Ground-state bootstrap of a soft mode with two components

On the whole of ℝ², with ħ = 1, H = ½(p_x² + p_y²) + V and
  V = −0.5(x² + y²) + 0.5(x² + y²)² + 3x²y² + 0.5(x² + y²)³.
Bound the ground energy E₀ on both sides.

Bounds, including derived ones, are rounded outwards (lower ones down, upper ones up). Widths and growth factors come from the printed numbers, and keep two significant digits.

Expanded, V = 0.5x⁶ + 1.5x⁴y² + 1.5x²y⁴ + 0.5y⁶ + 0.5x⁴ + 4x²y² + 0.5y⁴ − 0.5x² − 0.5y². The ground state is invariant under y → −y, x → −x and (x, y) → (y, x). The partial derivatives of V are
  V_x = 3x⁵ + 6x³y² + 3xy⁴ + 2x³ + 8xy² − x
  V_y = 3x⁴y + 6x²y³ + 3y⁵ + 8x²y + 2y³ − y
Stationarity, ⟨[H, O]⟩ = 0, gives
  O = xp_x: ⟨p_x²⟩ = 3⟨x⁶⟩ + 6⟨x⁴y²⟩ + 3⟨x²y⁴⟩ + 2⟨x⁴⟩ + 8⟨x²y²⟩ − ⟨x²⟩
So E₀ = ⟨ε⟩, with ε = 2x⁶ + 6x⁴y² + 6x²y⁴ + 2y⁶ + 1.5x⁴ + 12x²y² + 1.5y⁴ − x² − y².

Every state has ⟨O†O⟩ ≥ 0, and the ground state also has ⟨O†[H, O]⟩ ≥ 0, as O cannot lower its energy. For O = ∂_x + W, with a polynomial W, these are ⟨P⟩ ≥ 0 and ⟨N⟩ ≥ 0, where
  P = xV_x + W² − W_x, N = ½V_xx − 2WV_x + 0.5|∇W|², and likewise in the other variables.

From below:
  O = ∂_x + 1.4x + 0.63x³ + 1.3xy²: P₁ = 3.3969x⁶ + 7.638x⁴y² + 4.69x²y⁴ + 3.764x⁴ + 11.64x²y² − 0.93x² − 1.3y² − 1.4
  O = ∂_y + 1.4y + 1.3x²y + 0.63y³: P₂ = 4.69x⁴y² + 7.638x²y⁴ + 3.3969y⁶ + 11.64x²y² + 3.764y⁴ − 1.3x² − 0.93y² − 1.4
  ε − 0.5P₁ − 0.5P₂ = 0.30155x⁶ − 0.164x⁴y² − 0.164x²y⁴ + 0.30155y⁶ − 0.382x⁴ + 0.36x²y² − 0.382y⁴ + 0.115x² + 0.115y² + 1.4
This equals 1.394 + Σ vᵀGv, where the positive pivots of G's Gaussian elimination show that it is a sum of squares:
  v = (y², x², 1), G = [0.01, 0.0098, −0.0065; 0.0098, 0.01, −0.0065; −0.0065, −0.0065, 0.006], pivots ≈ 0.010, 4.0×10⁻⁴, 0.0017
  v = (xy², x³, x), G = [0.098, −0.1314, 0.0851; −0.1314, 0.30155, −0.196; 0.0851, −0.196, 0.128], pivots ≈ 0.098, 0.13, 6.0×10⁻⁴
  v = (y³, x²y, y), G = [0.30155, −0.131, −0.196; −0.131, 0.0988, 0.0851; −0.196, 0.0851, 0.128], pivots ≈ 0.30, 0.042, 6.0×10⁻⁴
Hence E₀ ≥ 1.394.

From above:
  O = ∂_x + 3.8x: N₃ = −22.8x⁶ − 45.6x⁴y² − 22.8x²y⁴ − 7.7x⁴ − 51.8x²y² + 1.5y⁴ + 10.6x² + 4y² + 6.72
  O = ∂_y + 3.8y: N₄ = −22.8x⁴y² − 45.6x²y⁴ − 22.8y⁶ + 1.5x⁴ − 51.8x²y² − 7.7y⁴ + 4x² + 10.6y² + 6.72
  −ε − 0.12N₃ − 0.12N₄ = 0.736x⁶ + 2.208x⁴y² + 2.208x²y⁴ + 0.736y⁶ − 0.756x⁴ + 0.432x²y² − 0.756y⁴ − 0.752x² − 0.752y² − 1.6128
This equals −2.43 + Σ vᵀGv:
  v = (y², x², 1), G = [0.744, 0.736, −0.766; 0.736, 0.744, −0.766; −0.766, −0.766, 0.8172], pivots ≈ 0.74, 0.016, 0.024
  v = (xy², x³, x), G = [1.708, 0.254, −0.26; 0.254, 0.736, −0.75; −0.26, −0.75, 0.78], pivots ≈ 1.7, 0.70, 0.016
  v = (y³, x²y, y), G = [0.736, 0.25, −0.75; 0.25, 1.7, −0.26; −0.75, −0.26, 0.78], pivots ≈ 0.74, 1.6, 0.016
Hence E₀ ≤ 2.43.

Give weight 1 to x and y and weight 3 to each momentum. Both conditions, for all O up to a total weight, and stationarity, for products of two such O, form a semidefinite program in the moments. Its least and greatest ⟨H⟩ bound E₀, and its duals are checked exactly. The width between the bounds is relative to the zero-point energy, E₀ − min V ≈ 1.53.

constraints | free moments | lower | upper | width | seconds
⟨V⟩ with position moments only | 5 | −0.0926 | none | — | 0.02
weight 3, without ⟨O†[H, O]⟩ ≥ 0 | 5 | 1.401 | none | — | 0.03
weight 3 (12 operators) | 7 | 1.401 | 2.09 | 0.45 | 0.05
weight 4 (21 operators) | 12 | 1.421 | 1.4452 | 0.016 | 0.09
weight 5 (33 operators) | 18 | 1.43747 | 1.43854 | 7.0×10⁻⁴ | 0.1
weight 6 (51 operators) | 24 | 1.438006 | 1.438045 | 2.5×10⁻⁵ | 0.2
weight 7 (75 operators) | 33 | 1.43802528 | 1.43802532 | 2.6×10⁻⁸ | 0.5

Trial states give E₀ ≤ 1.471 (Hartree product) and E₀ ≤ 1.43802530 (44 oscillator states a variable). The bootstrap's upper bound passes the first at weight 4.

With constraints left out at weight 5, each bound's distance from the opposite end of the best interval, [1.43802528, 1.43802530], grows by the factor in brackets:

restriction | lower | upper
momenta appear in no product | 1.4344 (×6.5) | 1.87 (×840)
no O above weight 3 mixes variables | 1.4328 (×9.4) | 1.67 (×450)
⟨O†O⟩ only without momenta | 0.81 (×1100) | 1.59 (×300)
⟨O†[H, O]⟩ ≥ 0 only to weight 4, stationarity kept | 1.43747 (×1.0) | 1.4428 (×9.3)
⟨O†O⟩ only to weight 4 | 1.425 (×23) | 1.4440 (×12)

The same constraints bound other means. The further columns are uncertified.

mean of | certified at weight 5 | a loose optimum at weight 3, without ⟨O†[H, O]⟩ ≥ 0 | Hartree product state
x² | [0.23475, 0.23555] | 0.25 | 0.23
x²y² | [0.04620, 0.04679] | 0.035 | 0.051
x⁴ | [0.15001, 0.15065] | 0.17 | 0.14
p_x² | [1.1113, 1.1125] | 1.10 | 1.13

O = x − 0.09x³ − 0.16xy² has zero mean, ⟨O[H, O]⟩ ≤ 0.4109 and ⟨O²⟩ ≥ 0.1953, so E₁ − E₀ ≤ 2.104 (diagonalization gives 2.097). The variance of x is at least 0.234, so the dipole sum rule makes its polarizability at least 4 × 0.234² ≥ 0.219. The harmonic approximation min V + ½Σω, with min V ≈ −0.09259 and ω ≈ 1.4142, 1.6330, gives 1.43101, which is provably too low.